Ising model on the square lattice, with J₁, J₂, J₃, J₄ and h

The infinite square lattice consists of the integer points (x, y), with metric R² = x² + y². Each site has a spin σ = ±1, and H = Σ J σᵢσⱼ − Σ h σᵢ, counting each pair once, with couplings labelled by symmetry class.

class | R² | example | pairs per site
1 | 1 | (0,0) to (1,0) | 2
2 | 2 | (0,0) to (1,1) | 2
3 | 4 | (0,0) to (2,0) | 2
4 | 5 | (0,0) to (2,1) | 4

Bound the ground-state energy per site, E₀, for (J₁, J₂, J₃, J₄, h) = (4, 1, 1, −1, 1), (3, −1, 1, −1, 2), (−4, −1, 3, 2, 14), (3, 1, 1, 1, 25) and (10, 5, 2, 1, 65).

With spatial averages M = ⟨σ⟩ and C = ⟨σᵢσⱼ⟩, the energy per site is E = 2J₁C₁ + 2J₂C₂ + 2J₃C₃ + 4J₄C₄ − hM. An inequality that holds in every state of a small cluster can be averaged over all the cluster's symmetry images. That makes it a linear constraint on these moments in any configuration, periodic or not. Below, a, b, c, … are the values on a cluster's sites, in order, and brackets give the classes of their pairs. Each step adds a constraint that the last optimum violates, and minimizes E again. The steps were picked from a wider search, with the final certificate known.

For (4, 1, 1, −1, 1), E = −M + 8C₁ + 2C₂ + 2C₃ − 4C₄. Term by term, E ≥ −17 at the moments (M, C₁, C₂, C₃, C₄) = (1, −1, −1, −1, 1).
On the pair a (0,0), b (2,0) [in class 3], L₁ = ⟨(1−a)(1−b)⟩ = 1 − 2M + C₃ ≥ 0. It was −2 at the last optimum; now linear programming gives E ≥ −16 at (0, −1, −1, −1, 1).
On the triangle a (0,0), b (2,1), c (1,2) [bc in class 2; ab, ac in 4], ⟨(b+c−a)²⟩ = 3 + 2C₂ − 4C₄ ≥ 1, as the sum is odd, so L₂ = 1 + C₂ − 2C₄ ≥ 0. It was −2; now E ≥ −12 at (0, −1, −1, −1, 0).
On (0,0), (1,0), (2,0) [ab, bc in 1; ac in 3], (a+b+c)² ≥ 1 gives L₃ = 1 + 2C₁ + C₃ ≥ 0. It was −2; now E ≥ −9 at (1, −1, −1, 1, 0).
On (0,0), (1,0) [in class 1], L₄ = ⟨(1−a)(1−b)⟩ = 1 − 2M + C₁ ≥ 0. It was −2; now E ≥ −8 at (0, −1, −1, 1, 0).
On (0,0), (2,0), (0,1) [ac in 1; ab in 3; bc in 4], (a−b+c)² ≥ 1 gives L₅ = 1 + C₁ − C₃ − C₄ ≥ 0. It was −1; now E ≥ −41/6 at (1/6, −2/3, −1, 1/3, 0).
On (0,0), (1,0), (0,1) [ab, ac in 1; bc in 2], (a+b+c)² ≥ 1 gives L₆ = 1 + 2C₁ + C₂ ≥ 0. It was −4/3; now E ≥ −25/4 at (1/4, −1/2, 0, 0, 1/2).
On a (−1,−1), b (0,0), c (1,0), d (0,1) [bc, bd in 1; ab, cd in 2; ac, ad in 4], ⟨(b+c+d−a−1)²⟩ = 5 − 4M + 4C₁ − 4C₄ ≥ 1, so L₇ = 1 − M + C₁ − C₄ ≥ 0. It was −1/4; now E ≥ −6 at (0, −1/2, 0, 0, 1/2).
The certificate is E + 6 = (5/4)L₂ + (5/2)L₃ + (1/2)L₅ + (3/4)L₆ + L₇, in which no term is negative. From above, a search of periodic cells suggests σ = −1 only where 2x + y ≡ 0, 1 mod 4 (4-site cell). Per cell 6 of 8, 4 of 8, 4 of 8 and 4 of 16 pairs are antiparallel, which matches the optimum, so E₀ = −6.
Relative to the ordering energy (a uniformly random configuration’s energy minus this one’s), 6, the gap went 183%, 167%, 100%, 50%, 33%, 14%, 4.2%, 0, and dropping one constraint reopens it to 33% (L₂), 83% (L₃), 17% (L₅), 14% (L₆) or 4.2% (L₇). As C₂ = (1/4)L₂ − (1/2)L₃ − (1/2)L₅ + (3/4)L₆, any configuration within ε of E₀ has −ε ≤ C₂ ≤ ε.

For (3, −1, 1, −1, 2), E = −2M + 6C₁ − 2C₂ + 2C₃ − 4C₄. With L₁ to L₇, E ≥ −8 at (0, 0, 1, −1, 1).
On (0,0), (1,0), (2,1) [ab in 1; bc in 2; ac in 4], (a+b−c)² ≥ 1 gives L₈ = 1 + C₁ − C₂ − C₄ ≥ 0. It was −1; now E ≥ −28/5 at (1/5, −1/5, 1/5, −3/5, 3/5).
On (0,0), (2,0), (1,2) [ab in 3; ac, bc in 4], (a+b−c)² ≥ 1 gives L₉ = 1 + C₃ − 2C₄ ≥ 0. It was −4/5; now E ≥ −16/3 at (1/3, −1/3, 1/3, −1/3, 1/3).
The certificate is E + 16/3 = (4/3)L₃ + (2/3)L₄ + (2/3)L₇ + 2L₈ + (2/3)L₉. Take σ = −1 only where x − y ≡ 0 mod 3 (3-site cell). Per cell 4 of 6, 2 of 6, 4 of 6 and 4 of 12 pairs are antiparallel, which matches the optimum, so E₀ = −16/3.
Relative to the ordering energy, 16/3, the gap went 50%, 5.0%, 0, and dropping one constraint reopens it to 25% (L₃), 3.1% (L₇), 31% (L₈) or 5.0% (L₉). Dropping just L₄ costs nothing. For general couplings the multipliers are (4J₁ + 2J₂ + 4J₃ + 4J₄ − h)/6 on L₃, (4J₃ + 4J₄ + 2h − 2J₁ − 4J₂)/3 on L₄, (4J₁ + 8J₂ − 8J₃ − 8J₄ − h)/3 on L₇, −2J₂ on L₈ and (8J₃ + h − 4J₁ − 2J₂ − 4J₄)/6 on L₉. Varying h alone, the proof holds for 1 ≤ h ≤ 4. Below 1 the structure is beaten by σ = −1 only where 2x + y ≡ 0, 1 mod 4 (4-site cell), with moments (0, −1/2, 0, 0, 1/2).

For (−4, −1, 3, 2, 14), E = −14M − 8C₁ − 2C₂ + 6C₃ + 8C₄. With L₁ to L₉, E ≥ −26 at (1, 1, 1, 1, −1).
On (0,0), (2,1) [in class 4], L₁₀ = ⟨(1−a)(1−b)⟩ = 1 − 2M + C₄ ≥ 0. It was −2; now E ≥ −24 at (0, 1, 1, −1, −1).
On the sites of L₃, (a−b+c)² ≥ 1 gives L₁₁ = 1 − 2C₁ + C₃ ≥ 0. It was −2; now E ≥ −16 at (0, 0, 1, −1, −1).
On (0,0), (2,0), (1,1) [ac, bc in 2; ab in 3], (a+b−c)² ≥ 1 gives L₁₂ = 1 − 2C₂ + C₃ ≥ 0. It was −2; now E ≥ −14 at (0, 0, 0, −1, −1).
On the sites of L₉, (a+b+c)² ≥ 1 gives L₁₃ = 1 + C₃ + 2C₄ ≥ 0. It was −2; now E ≥ −38/3 at (1/3, 1/3, 1/3, −1/3, −1/3).
On a (0,−1), b (1,0), c (2,0), d (0,1) [bc in 1; ab, bd in 2; ad in 3; ac, cd in 4], ⟨(a−b+c+d−1)²⟩ = 5 − 4M − 2C₁ − 4C₂ + 2C₃ + 4C₄ ≥ 1, so L₁₄ = 2 − 2M − C₁ − 2C₂ + C₃ + 2C₄ ≥ 0. It was −2/3; now E ≥ −12 at (1/3, 1/3, 0, −1/3, −1/3).
On a (0,0), b (2,0), c (0,1), d (1,2) [ac in 1; cd in 2; ab in 3; ad, bc, bd in 4], ⟨(a+b+c+d−1)²⟩ = 5 − 8M + 2C₁ + 2C₂ + 2C₃ + 6C₄ ≥ 1, so L₁₅ = 2 − 4M + C₁ + C₂ + C₃ + 3C₄ ≥ 0. It was −1/3; now E ≥ −154/13 at (5/13, 5/13, 1/13, −3/13, −3/13).
On a (1,−1), b (−1,0), c (1,0), d (3,0), e (0,1), f (1,1), g (2,1), k (0,2), l (2,2), add these lines, whose means follow the arrows:
  −2(a + b + c + d + e + g + k + l) → −16M
  −(ac + cf) → −2C₁
  −(fk + fl) → −2C₂
  2kl + af + bc + cd + eg → 6C₃
  2(ck + cl) + ab + ad + ae + ag + bk + dl + el + gk → 12C₄
  bg + de − (ak + al) → 0, in a further class 7, with R² = 10
Over 2⁹ states the least sum is −10, so L₁₆ = 5 − 8M − C₁ − C₂ + 3C₃ + 6C₄ ≥ 0. It was −8/13; now E ≥ −58/5 at (7/15, 7/15, 1/5, −1/15, −1/15).
The certificate is E + 58/5 = (3/5)L₁ + 4L₁₀ + (17/5)L₁₁ + (4/5)L₁₄ + (2/5)L₁₆. Take σ = −1 only where 4x − y ≡ 0, 1, 4, 5 mod 15 (15-site cell). Per cell 8 of 30, 12 of 30, 16 of 30 and 32 of 60 pairs are antiparallel, which matches the optimum, so E₀ = −58/5.
Relative to the ordering energy, 58/5, the gap went 124%, 107%, 38%, 21%, 9.2%, 3.4%, 2.1%, 0, and dropping one constraint reopens it to 3.4% (L₁), 28% (L₁₀), 31% (L₁₁), 3.4% (L₁₄) or 2.1% (L₁₆). The simpler choice of σ = −1 only where 4x − y ≡ 0, 1, 4, 5 mod 14 (14-site cell) has moments (3/7, 3/7, 1/7, −1/7, −1/14), so the certificate's nonzero terms are L₁₀ = 1/14, L₁₄ = 1/7 and L₁₆ = 1/7, and it lies 4·(1/14) + (4/5)·(1/7) + (2/5)·(1/7) = 16/35 above the lower bound.

For (3, 1, 1, 1, 25), E = −25M + 6C₁ + 2C₂ + 2C₃ + 4C₄. With L₁ to L₁₆, E ≥ −69/5 at (3/5, 1/5, −3/5, 1/5, 1/5).
On (0,0), (1,1) [in class 2], L₁₇ = ⟨(1−a)(1−b)⟩ = 1 − 2M + C₂ ≥ 0. It was −4/5; now E ≥ −25/2 at (1/2, 0, 0, 0, 0).
On a (0,−1), b (0,0), c (1,0), d (2,0), e (0,1) [ab, bc, be, cd in 1; ac, ce in 2; ae, bd in 3; ad, de in 4], ⟨(a+b+c+d+e−2)²⟩ = 9 − 20M + 8C₁ + 4C₂ + 4C₃ + 4C₄ ≥ 1, so L₁₈ = 2 − 5M + 2C₁ + C₂ + C₃ + C₄ ≥ 0. It was −1/2; now E ≥ −61/5 at (3/5, 1/5, 1/5, 1/5, 1/5).
On a (0,−1), b (1,−1), c (−1,0), d (0,0), e (1,0), f (2,0), g (−1,1), k (0,1), l (1,1), m (0,2), add:
  −6(f + m) − 12(a + b + c + d + e + g + k + l) → −108M
  2(ab + ad + be + cd + cg + de + dk + ef + el + gk + kl + km) → 24C₁
  2(ac + ae + bd + bf + ck + dg + dl + ek + gm) + fl + lm → 20C₂
  2(ak + bl + ce + gl) + df + dm → 10C₃
  2(af + ag + al + bc + bk + cl + cm + eg) → 16C₄
  2bg − 2fm → 0, in a further class 5, with R² = 8
Over 2¹⁰ states the least sum is −46, so L₁₉ = 23 − 54M + 12C₁ + 10C₂ + 5C₃ + 8C₄ ≥ 0. It was −12/5; now E ≥ −47/4 at (3/4, 1/2, 1/2, 1/2, 1/2).
The certificate is E + 47/4 = (17/16)L₁ + (15/4)L₄ + (5/2)L₁₀ + (1/8)L₁₇ + (3/16)L₁₉. Take σ = −1 only at (0,0), with periods (2,2), (2,−2) (8-site 2√2×2√2 cell). Per cell 4 of 16, 4 of 16, 4 of 16 and 8 of 32 pairs are antiparallel, which matches the optimum, so E₀ = −47/4.
Relative to the ordering energy, 47/4, the gap went 17%, 6.4%, 3.8%, 0, and dropping one constraint reopens it to 2.8% (L₁), 7.3% (L₄), 4.4% (L₁₀), 0.24% (L₁₇) or 3.8% (L₁₉). For general couplings the multipliers are (12J₃ + 5h − 20J₁ − 20J₂ − 40J₄)/16 on L₁, (3h − 4J₁ − 12J₂ − 12J₃ − 24J₄)/4 on L₄, (h − 4J₁ − 4J₂ − 4J₃)/2 on L₁₀, (5h − 20J₁ − 4J₂ − 20J₃ − 40J₄)/8 on L₁₇ and (4J₁ + 4J₂ + 4J₃ + 8J₄ − h)/16 on L₁₉. Varying h alone, the proof holds for 124/5 ≤ h ≤ 28. Above 28 the structure is beaten by σ = +1 everywhere, with moments (1, 1, 1, 1, 1).

For (10, 5, 2, 1, 65), E = −65M + 20C₁ + 10C₂ + 4C₃ + 4C₄. With L₁ to L₁₉, E ≥ −61/2 at (1/2, 0, 0, 0, 1/2).
On a (0,0), b (1,0), c (2,0), d (0,1), e (1,1), f (2,1), g (1,2) [ab, ad, bc, be, cf, de, ef, eg in 1; ae, bd, bf, ce, dg, fg in 2; ac, bg, df in 3; af, ag, cd, cg in 4], ⟨(a+b+c+d+e+f+g−4)²⟩ = 23 − 56M + 16C₁ + 12C₂ + 6C₃ + 8C₄ ≥ 1, so L₂₀ = 11 − 28M + 8C₁ + 6C₂ + 3C₃ + 4C₄ ≥ 0. It was −1; now E ≥ −30 at (2/3, 1/3, 1/3, 1/3, 1/2).
The certificate is E + 30 = (5/4)L₁ + 13L₄ + (9/2)L₁₇ + (1/4)L₁₉ + (1/2)L₂₀. Take σ = −1 only where 2x − y ≡ 0 mod 6 (6-site cell). Per cell 4 of 12, 4 of 12, 4 of 12 and 6 of 24 pairs are antiparallel, which matches the optimum, so E₀ = −30.
Relative to the ordering energy, 30, the gap went 1.7%, 0, and dropping one constraint reopens it to 0.67% (L₁), 7.4% (L₄), 2.0% (L₁₇), 0.48% (L₁₉) or 1.7% (L₂₀). As C₄ = 1/2 − (5/8)L₁ − (3/2)L₄ − (5/4)L₁₇ + (1/8)L₁₉, any configuration within ε of E₀ has 1/2 − (1/2)ε ≤ C₄ ≤ 1/2 + (1/2)ε.

The searches whose results were kept took 1 s.